Two-electron density-matrix bounds for the isocyanomethyl cation (H₂CNC⁺) with C–H at 2.2 Å, (10e, 10o)

The model geometry is planar C2v, with these bond lengths in Å: C1–N 1.28; C2–N 1.22; C1–H1, C1–H2 1.10. Angles: C1–N–C2 180°, H1–C1–N 119°. From there C1–H1 and C1–H2 are set to 2.2 Å, the pieces moving rigidly. H is the Coulomb Hamiltonian of 10 electrons in the 10 natural orbitals of a ¹A₁ CASSCF/cc-pVDZ solution, with 5 inner orbitals (5 a₁) kept full. This finite model is defined by its integrals in double precision, and its lower bounds say nothing about the continuum.

Orbitals (C2v labels; main atomic weights):
1 (b₂): in-plane π(C2–N); N 2p 66%, C2 2p 20%
2 (a₁): on C2; C2 2s 71%, C2 2p 28%
3 (b₁): π(C–N); N 2p 66%, C1 2p 18%
4 (a₁): on C1; C1 2s 56%, C1 2p 29%
5 (b₂): σ(C–H); H 1s 68%, C1 2p 25%
6 (a₁): σ*(C–H); H 1s 86%, C1 2s 9%
7 (b₂): σ*(C–H); C1 2p 50%, H 1s 30%
8 (b₁): nonbonding π; C2 2p 58%, C1 2p 41%
9 (b₂): in-plane π*(C2–N); C2 2p 56%, N 2p 32%
10 (b₁): π*(C–N); C1 2p 40%, N 2p 33%

The determinant Φ with occupations |2222200000⟩ lies at −130.5862 hartree. E is H's lowest singlet eigenvalue, in millihartree (mEh) from there, and −E will be called the correlation energy. How closely does each positivity condition bound E, and what does it forbid?

Energy bounds are rounded outwards (lower ones down, upper ones up). The gaps and percentages that follow come from the printed numbers, and are rounded down where marked ≥.

⟨H⟩ is linear in the one- and two-electron density matrices (the moments), so its minimum under conditions that every state obeys is a lower bound, here certified in interval arithmetic. The minimizing moments are called the optimum. With annihilators a, occupations n = a†a and their total N, ⟨B†B⟩ ≥ 0 for any linear combination B of monomials aa (D), a†a† (Q) or a†a (G). For aaa (T1) or a†aa (T2), the three-electron terms cancel in ⟨B†B + BB†⟩ ≥ 0. The moments are spin-invariant, and obey the sum rules ⟨X(N − 10)⟩ = ⟨XS_z⟩ = 0 for X = 1 or a†a. So the 10 electrons form 15 singlet and 30 triplet pairs, as do the 10 holes. The 755 distinct moments fill blocks of these sizes.
operators | A₁ | A₂ | B₁ | B₂
D, Q, spin 0 | 22 | 12 | 9 | 12
D, Q, spin 1 | 12 | 12 | 9 | 12
G, spin 0 | 34 | 24 | 18 | 24
G, spin 1 | 34 | 24 | 18 | 24
T1, spin 1/2 | 83 | 72 | 83 | 92
T1, spin 3/2 | 28 | 36 | 28 | 28
T2, spin 1/2 | 252 | 216 | 252 | 280
T2, spin 3/2 | 111 | 108 | 111 | 120

H couples Φ by V = 149 mEh to a function with occupations |2222020000⟩ that lies Δ = 198 above it, so those two alone reach about Δ/2 − √(V² + Δ²/4) = −80. Full CI (4,984 ¹A₁ functions) gives a state Ψ with the leading weights |2222200000⟩ 0.642, |2222020000⟩ 0.180, |2221111000⟩ 0.060, |2022200200⟩ 0.0075, |1212200011⟩ 0.0064, |1212201100⟩ 0.0060 and occupations 1.947, 1.945, 1.938, 1.880, 1.502, 0.487, 0.126, 0.076, 0.055, 0.045. Another singlet lies only about 95 mEh higher, so an optimum may resemble a mixture of states more than Ψ. Ψ proves E ≤ −232.84 and is numerically exact, so a lower bound's gap to that is its own slack. Among cheaper upper bounds, CISD (102 functions) gives −190, CISDT (530 functions) gives −199 and CISDTQ (1,712 functions) gives −228.5.

In the ladder, Pauli caps each spin orbital at one electron. An eigenvalue is the least value of a condition's mean square over B with coefficients of norm 1, and the last column has those below −10⁻⁵ of the next two conditions, at each optimum.
conditions | E ≥ | gap | gap over −E | seconds | eigenvalues
D | −6323 | 6090.16 | 2616% | 0.4 | Q −4.0, G −20
D+Pauli | −5339 | 5106.16 | 2193% | 0.5 | Q −1.0, G −7.2
DQ | −3882 | 3649.16 | 1567% | 0.4 | G −4.0, T1 −0.50
DG | −314.2 | 81.36 | 35% | 0.7 | Q −0.056, T1 −0.066
DQG | −301.3 | 68.46 | 29% | 0.8 | T1 −0.042, T2 −0.062
DQG+T1 | −261.6 | 28.76 | 12% | 1.8 | T2 −0.015
DQG+T2 | −238.88 | 6.04 | 2.6% | 13 | T1 −0.0018
DQG+T1+T2 | −238.63 | 5.79 | 2.5% | 17 | –

D alone lets orbital 2 [on C2] hold 4.97 electrons, and Pauli closes 16% of the D gap.

The D+Pauli optimum violates Q, for example on orbital 2 [on C2]. For B = a†₂↑a†₂↓, B†B = (1−n₂↑)(1−n₂↓) = 1 − n₂↑ − n₂↓ + n₂↑n₂↓ has the mean 0.028 in Ψ, but −0.994 in that optimum. In all, Q closes 29% of the D+Pauli gap. Imposing this inequality alone gives E ≥ −5133, or 14% of the gain from Q.

The DQ optimum violates G, for example on orbitals 1 [in-plane π(C2–N)] and 6 [σ*(C–H)]. For B = a†₁↑a₆↓, B†B = (1−n₁↑)n₆↓ = n₆↓ − n₁↑n₆↓ has the mean 0.007 in Ψ, but −0.881 in that optimum. In all, G closes 98% of the DQ gap. Imposing this inequality alone gains next to nothing. All of G on these 2 orbitals gains next to nothing.

The DG optimum violates Q, for example on orbitals 3 [π(C–N)], 8 [nonbonding π] and 10 [π*(C–N)]. Take B₁ = a†₁₀↑a†₁₀↓, B₂ = a†₈↑a†₈↓ and B₃ = a†₃↑a†₃↓.
rounded mean of | Ψ | DG
B₁†B₁ = (1−n₁₀↑)(1−n₁₀↓) = 1 − n₁₀↑ − n₁₀↓ + n₁₀↑n₁₀↓ | 0.964 | 0.942
B₂†B₂ = (1−n₈↑)(1−n₈↓) = 1 − n₈↑ − n₈↓ + n₈↑n₈↓ | 0.945 | 0.870
B₃†B₃ = (1−n₃↑)(1−n₃↓) = 1 − n₃↑ − n₃↓ + n₃↑n₃↓ | 0.015 | 0.027
B₁†B₂ = a₁₀↓a₁₀↑a†₈↑a†₈↓ = a†₈↑a†₈↓a₁₀↓a₁₀↑ | 0.011 | 0.022
B₁†B₃ = a₁₀↓a₁₀↑a†₃↑a†₃↓ = a†₃↑a†₃↓a₁₀↓a₁₀↑ | −0.080 | −0.139
B₂†B₃ = a₈↓a₈↑a†₃↑a†₃↓ = a†₃↑a†₃↓a₈↓a₈↑ | −0.068 | −0.124
For B = B₁ + B₂ + 6B₃, the last column gives ⟨B†B⟩ = 0.942 + 0.870 + 36×0.027 + 2×0.022 − 12×0.139 − 12×0.124 = −0.328, against 0.695 in Ψ. In all, Q closes 16% of the DG gap. Imposing this 3×3 block alone gives E ≥ −314.0, or 1.6% of the gain from Q. All of Q on these 3 orbitals gives E ≥ −313.5, or 5.4% of that gain.

The DQG optimum violates T1, for example on orbitals 2 [on C2], 5 [σ(C–H)] and 6 [σ*(C–H)]. Take B₁ = a₅↓a₅↑a₂↑ and B₂ = a₆↓a₆↑a₂↑ (braces are anticommutators).
rounded mean of | Ψ | DQG
{B₁†, B₁} = n₂↑n₅↑n₅↓ + (1−n₂↑)(1−n₅↑)(1−n₅↓) = 1 − n₂↑ − n₅↑ − n₅↓ + n₂↑n₅↑ + n₂↑n₅↓ + n₅↑n₅↓ | 0.698 | 0.659
{B₂†, B₂} = n₂↑n₆↑n₆↓ + (1−n₂↑)(1−n₆↑)(1−n₆↓) | 0.219 | 0.137
{B₁†, B₂} = [n₂↑ + (1−n₂↑)]a†₅↑a†₅↓a₆↓a₆↑ = a†₅↑a†₅↓a₆↓a₆↑ | −0.375 | −0.337
In the last column the cross term's size exceeds the Cauchy–Schwarz limit √(0.659×0.137) = 0.300. For B = B₁ + 2B₂, ⟨B†B + BB†⟩ = 0.659 + 4×0.137 − 4×0.337 = −0.141, against 0.074 in Ψ. In all, T1 closes 58% of the DQG gap. Imposing this 2×2 block alone gives E ≥ −301.0, or 0.8% of the gain from T1. All of T1 on these 3 orbitals gives E ≥ −301.0, or 0.8% of that gain.

The DQG optimum violates T2, for example on orbitals 2 [on C2], 5 [σ(C–H)] and 8 [nonbonding π]. For B = a†₅↓a₈↑a₂↑, {B†, B} = n₂↑(1−n₅↓)n₈↑ + (1−n₂↑)n₅↓(1−n₈↑) = n₅↓ − n₂↑n₅↓ + n₂↑n₈↑ − n₅↓n₈↑ has the mean 0.016 in Ψ, but −0.014 in that optimum. In all, T2 closes 91% of the DQG gap. Imposing this inequality alone gains next to nothing. All of T2 on these 3 orbitals gives E ≥ −301.0, or 0.5% of the gain from T2.

The DQG+T1 optimum violates T2, for example on orbitals 4 [on C1], 5 [σ(C–H)] and 6, 7 [σ*(C–H)]. Take B₁ = a†₇↓a₅↑a₄↑, B₂ = a†₄↓a₇↑a₅↑ and B₃ = a†₄↓a₆↑a₄↑.
rounded mean of | Ψ | DQG+T1
{B₁†, B₁} = n₄↑n₅↑(1−n₇↓) + (1−n₄↑)(1−n₅↑)n₇↓ = n₇↓ + n₄↑n₅↑ − n₄↑n₇↓ − n₅↑n₇↓ | 0.697 | 0.691
{B₂†, B₂} = (1−n₄↓)n₅↑n₇↑ + n₄↓(1−n₅↑)(1−n₇↑) | 0.204 | 0.190
{B₃†, B₃} = n₄↑(1−n₄↓)n₆↑ + (1−n₄↑)n₄↓(1−n₆↑) | 0.017 | 0.011
{B₁†, B₂} = [n₅↑ + (1−n₅↑)]a†₄↑a†₄↓a₇↓a₇↑ = a†₄↑a†₄↓a₇↓a₇↑ | −0.087 | −0.082
{B₁†, B₃} = [n₄↑ + (1−n₄↑)]a†₄↓a†₅↑a₇↓a₆↑ = a†₄↓a†₅↑a₇↓a₆↑ | −0.077 | −0.083
{B₂†, B₃} = [(1−n₄↓) + n₄↓]a†₅↑a†₇↑a₆↑a₄↑ = a†₅↑a†₇↑a₆↑a₄↑ | 0.044 | 0.043
For B = B₁ − B₂ + 7B₃, the last column gives ⟨B†B + BB†⟩ = 0.691 + 0.190 + 49×0.011 + 2×0.082 − 14×0.083 − 14×0.043 = −0.180, against 0.214 in Ψ. In all, T2 closes 80% of the DQG+T1 gap. Imposing this 3×3 block alone gains next to nothing. All of T2 on these 4 orbitals gives E ≥ −261.3, or 1.3% of the gain from T2.

The optima's moments, here and above, are uncertified. In this selection, n with no arrow counts both spins, and S is an orbital's spin.
rounded mean of | Ψ | DQG+T1+T2 | DQG+T1 | DQG | DQ
n₁ | 1.947 | 1.938 | 1.931 | 1.911 | 1.000
n₂ | 1.945 | 1.935 | 1.904 | 1.867 | 1.000
n₃ | 1.938 | 1.928 | 1.917 | 1.911 | 1.000
n₄ | 1.880 | 1.866 | 1.864 | 1.845 | 1.000
n₅ | 1.502 | 1.496 | 1.493 | 1.469 | 1.000
n₆ | 0.487 | 0.493 | 0.480 | 0.479 | 1.000
n₇ | 0.126 | 0.139 | 0.150 | 0.168 | 1.000
n₈ | 0.076 | 0.092 | 0.135 | 0.176 | 1.000
n₉ | 0.055 | 0.060 | 0.068 | 0.087 | 1.000
n₁₀ | 0.045 | 0.053 | 0.059 | 0.085 | 1.000
a†₆↑a†₆↓a₅↓a₅↑ | −0.375 | −0.366 | −0.351 | −0.337 | 0.001
a†₈↑a†₈↓a₂↓a₂↑ | −0.103 | −0.106 | −0.111 | −0.121 | 0.002
a†₉↑a†₉↓a₁↓a₁↑ | −0.087 | −0.088 | −0.104 | −0.131 | 0.006
S₄·S₅ | −0.039 | −0.041 | −0.045 | −0.041 | −0.016
S₆·S₇ | −0.038 | −0.040 | −0.043 | −0.043 | −0.011

So −238.63 ≤ E ≤ −232.84. CISD provably holds at least 190/301.3 ≥ 63.0% of the correlation energy by DQG, and 190/238.63 ≥ 79.6% by DQG+T1+T2.